Density-matrix bounds for aminophosphaethyne (H₂NCP) as the C–N bond stretches, (8e, 8o)

The model geometry is planar C2v, with these bond lengths in Å: C–P 1.56; C–N 1.32; each N–H 1.01. Angles: P–C–N 180°, H1–N–C 121°. From there C–N is set to r = 1.1, 1.32, 1.6, 1.9, 2.2, 2.6 and 3.3 Å, the pieces moving rigidly. At each point H is the Coulomb Hamiltonian of 8 electrons in the 8 natural orbitals of a ¹A₁ CASSCF/def2-SVP solution, with 11 inner orbitals (7 a₁, 2 b₁, 2 b₂) kept full. This finite model is defined by its integrals in double precision, and its lower bounds say nothing about the continuum.

Orbitals at 1.32 Å (C2v labels; main atomic weights):
1 (a₁): σ(C–N); N 2p 46%, C 2p 26%
2 (a₁): σ(C–P); P 3p 46%, C 2s 30%
3 (b₁): π(C–P); P 3p 59%, C 2p 40%
4 (b₂): in-plane π(C–P); C 2p 51%, P 3p 47%
5 (b₂): in-plane π*(C–P); P 3p 51%, C 2p 45%
6 (b₁): π*(C–P, C–N); C 2p 52%, P 3p 37%
7 (a₁): σ*(C–P); P 3p 41%, C 2s 40%
8 (a₁): σ*(C–N); C 2p 42%, N 2p 23%, N 2s 17%

E(r) is H's lowest singlet eigenvalue, in millihartree (mEh) from −433.982 hartree. The correlation energy will mean its depth below the restricted Hartree–Fock solution of H that is reached from Φ, the closed-shell determinant of these orbitals with most weight in that state. How do the lower bounds hold up along this path, and do MP2 or coupled cluster fall below them?

Energy bounds are rounded outwards (lower ones down, upper ones up), and MP2, CCSD and CCSD(T) energies towards E. The bounds' gaps, and the percentages that follow, come from the printed numbers.

⟨H⟩ is linear in the one- and two-electron density matrices (the moments), so its minimum under conditions that every state obeys is a lower bound, here certified in interval arithmetic. The minimizing moments are called the optimum. With annihilators a, occupations n = a†a and their total N, ⟨B†B⟩ ≥ 0 for any linear combination B of monomials aa (D), a†a† (Q) or a†a (G). For aaa (T1) or a†aa (T2), the three-electron terms cancel in ⟨B†B + BB†⟩ ≥ 0. The moments are spin-invariant, and obey the sum rules ⟨X(N − 8)⟩ = ⟨XS_z⟩ = 0 for X = 1 or a†a.

Full CI gives the trial state Ψ (¹A₁), which is numerically exact, so the gaps below are the lower bounds' own slack.
r | natural occupations | weight of Φ | correlation energy | E ≤
1.1 Å | 1.99 1.97 1.96 1.93 0.07 0.04 0.02 0.01 | 0.93 | 97.2 | −19.173
1.32 Å | 1.99 1.97 1.94 1.93 0.07 0.06 0.03 0.01 | 0.92 | 116 | −116.985
1.6 Å | 1.97 1.96 1.93 1.92 0.08 0.08 0.04 0.02 | 0.90 | 136 | −84.787
1.9 Å | 1.97 1.92 1.91 1.91 0.09 0.09 0.09 0.02 | 0.87 | 156 | −16.878
2.2 Å | 1.97 1.91 1.91 1.80 0.20 0.09 0.09 0.02 | 0.81 | 181 | 38.104
2.6 Å | 1.97 1.90 1.90 1.57 0.43 0.10 0.10 0.02 | 0.70 | 224 | 79.73
3.3 Å | 1.97 1.89 1.89 1.21 0.80 0.11 0.11 0.02 | 0.53 | 301 | 99.92

Lower bounds, with each gap as a share of the correlation energy:
r | DQ | DQG | DQG+T1 | DQG+T1+T2
1.1 Å | −514 (509%) | −30.71 (12%) | −23.18 (4.1%) | −19.720 (0.56%)
1.32 Å | −722 (522%) | −131.02 (12%) | −121.88 (4.2%) | −117.788 (0.69%)
1.6 Å | −851 (563%) | −101.63 (12%) | −90.83 (4.4%) | −85.877 (0.80%)
1.9 Å | −1001 (631%) | −36.04 (12%) | −24.35 (4.8%) | −18.301 (0.91%)
2.2 Å | −1083 (619%) | 16.1 (12%) | 29.18 (4.9%) | 36.334 (0.98%)
2.6 Å | −1125 (538%) | 55.0 (11%) | 69.47 (4.6%) | 77.67 (0.92%)
3.3 Å | −1152 (416%) | 74.6 (8.4%) | 89.04 (3.6%) | 97.82 (0.70%)
mean seconds | 0.2 | 0.3 | 0.6 | 3.4

Next is the DQG optimum, uncertified. An eigenvalue is the least value of a condition's mean square over B with coefficients of norm 1 (– if above −10⁻⁵).
r | DQG gap | largest difference from Ψ's occupations | T1 eigenvalue | T2 eigenvalue | gap closed by T1
1.1 Å | 11.537 | 0.0091 | −0.0069 | −0.0087 | 65%
1.32 Å | 14.035 | 0.011 | −0.0083 | −0.011 | 65%
1.6 Å | 16.843 | 0.014 | −0.011 | −0.014 | 64%
1.9 Å | 19.162 | 0.016 | −0.014 | −0.017 | 61%
2.2 Å | 22.004 | 0.028 | −0.019 | −0.022 | 59%
2.6 Å | 24.73 | 0.042 | −0.026 | −0.030 | 59%
3.3 Å | 25.32 | 0.051 | −0.031 | −0.033 | 57%

At 1.32 Å, Ψ has the leading weights |22220000⟩ 0.917, |22202000⟩ 0.019, |22111100⟩ 0.019 (digits are occupations of that point's natural orbitals, in order). The DQG optimum violates T1, for example on orbitals 1 [σ(C–N)], 6 [π*(C–P, C–N)] and 8 [σ*(C–N)]. For B = a₈↑a₆↓a₁↑ (braces are anticommutators), {B†, B} = n₁↑n₆↓n₈↑ + (1−n₁↑)(1−n₆↓)(1−n₈↑) = 1 − n₁↑ − n₆↓ − n₈↑ + n₁↑n₆↓ + n₁↑n₈↑ + n₆↓n₈↑ has the mean 0.0017 in Ψ, but −0.0019 in that optimum. Alone, this inequality gives E ≥ −130.91, closing 0.8% of the gap.

That optimum also violates T2, for example on orbitals 3 [π(C–P)], 5 [in-plane π*(C–P)] and 6 [π*(C–P, C–N)]. Take B₁ = a†₅↓a₆↑a₃↓ and B₂ = a†₅↑a₆↑a₃↑.
rounded mean of | Ψ | DQG
{B₁†, B₁} = n₃↓(1−n₅↓)n₆↑ + (1−n₃↓)n₅↓(1−n₆↑) = n₅↓ − n₃↓n₅↓ + n₃↓n₆↑ − n₅↓n₆↑ | 0.0098 | 0.0038
{B₂†, B₂} = n₃↑(1−n₅↑)n₆↑ + (1−n₃↑)n₅↑(1−n₆↑) | 0.0042 | 0.0029
{B₁†, B₂} = −[n₆↑ + (1−n₆↑)]a†₃↓a†₅↑a₅↓a₃↑ = −a†₃↓a†₅↑a₅↓a₃↑ | −0.0031 | −0.0059
In the last column the cross term's size exceeds the Cauchy–Schwarz limit √(0.0038×0.0029) = 0.0033. For B = B₁ + B₂, ⟨B†B + BB†⟩ = 0.0038 + 0.0029 − 2×0.0059 = −0.0051, against 0.0078 in Ψ. Alone, this 2×2 block gives E ≥ −130.96, closing 0.4% of the gap.

At 3.3 Å, where the DQG gap is largest in mEh, Ψ has the leading weights |22220000⟩ 0.527, |22202000⟩ 0.340, |21211010⟩ 0.016. The DQG optimum violates T1, for example on orbitals 3 [π(C–P)] and 6 [π*(C–P)]. For B = a₆↑a₃↓a₃↑, {B†, B} = n₃↑n₃↓n₆↑ + (1−n₃↑)(1−n₃↓)(1−n₆↑) = 1 − n₃↑ − n₃↓ − n₆↑ + n₃↑n₃↓ + n₃↑n₆↑ + n₃↓n₆↑ has the mean 0.003 in Ψ, but −0.010 in that optimum. Alone, this inequality gains next to nothing.

That optimum also violates T2, for example on orbitals 3 [π(C–P)], 4 [σ(C–N)] and 5 [σ*(C–N)]. For B = a†₃↓a₅↑a₄↑, {B†, B} = (1−n₃↓)n₄↑n₅↑ + n₃↓(1−n₄↑)(1−n₅↑) = n₃↓ − n₃↓n₄↑ − n₃↓n₅↑ + n₄↑n₅↑ has the mean 0.009 in Ψ, but −0.006 in that optimum. Alone, this inequality gains next to nothing.

MP2, CCSD (iterated from the CISD amplitudes) and CCSD(T) are floating-point values for the same H, on the restricted Hartree–Fock solution that Φ relaxes to. A value below a lower bound is marked with the first rung that shows it. Unmarked values lie above E.
r | HOMO–LUMO gap (hartree) | MP2 | CCSD | CCSD(T)
1.1 Å | 0.57 | −9.7 | −17.70 | −18.36
1.32 Å | 0.57 | −107.4 | −115.00 | −115.78
1.6 Å | 0.57 | −73.2 | −82.3 | −83.19
1.9 Å | 0.56 | 0.3 | −13.8 | −15.02
2.2 Å | 0.44 | 65.5 | 42.0 | 39.96
2.6 Å | 0.35 | 126.5 | 85.0 | 80.33
3.3 Å | 0.23 | 163.5 | 106.9 | 93.6 < DQG+T1+T2
CCSD(T) is below this H's exact energy at 3.3 Å, by at least 97.82 − 93.6 = 4.22 mEh (1.4% of the correlation energy).

One point's lower bound and another's upper bound enclose E(3.3 Å) − E(1.32 Å), which the trial energies put at 216.905.
conditions | at least | at most | width over that
DQG | 74.6 − (−116.985) = 191.585 | 99.92 − (−131.02) = 230.94 | 18%
DQG+T1 | 89.04 − (−116.985) = 206.025 | 99.92 − (−121.88) = 221.8 | 7.3%
DQG+T1+T2 | 97.82 − (−116.985) = 214.805 | 99.92 − (−117.788) = 217.708 | 1.3%
DQG proves that 1.32 Å is the lowest of these points in this orbital space, whereas DQ cannot rule out 1.1 Å, 1.6 Å, 1.9 Å, 2.2 Å, 2.6 Å or 3.3 Å.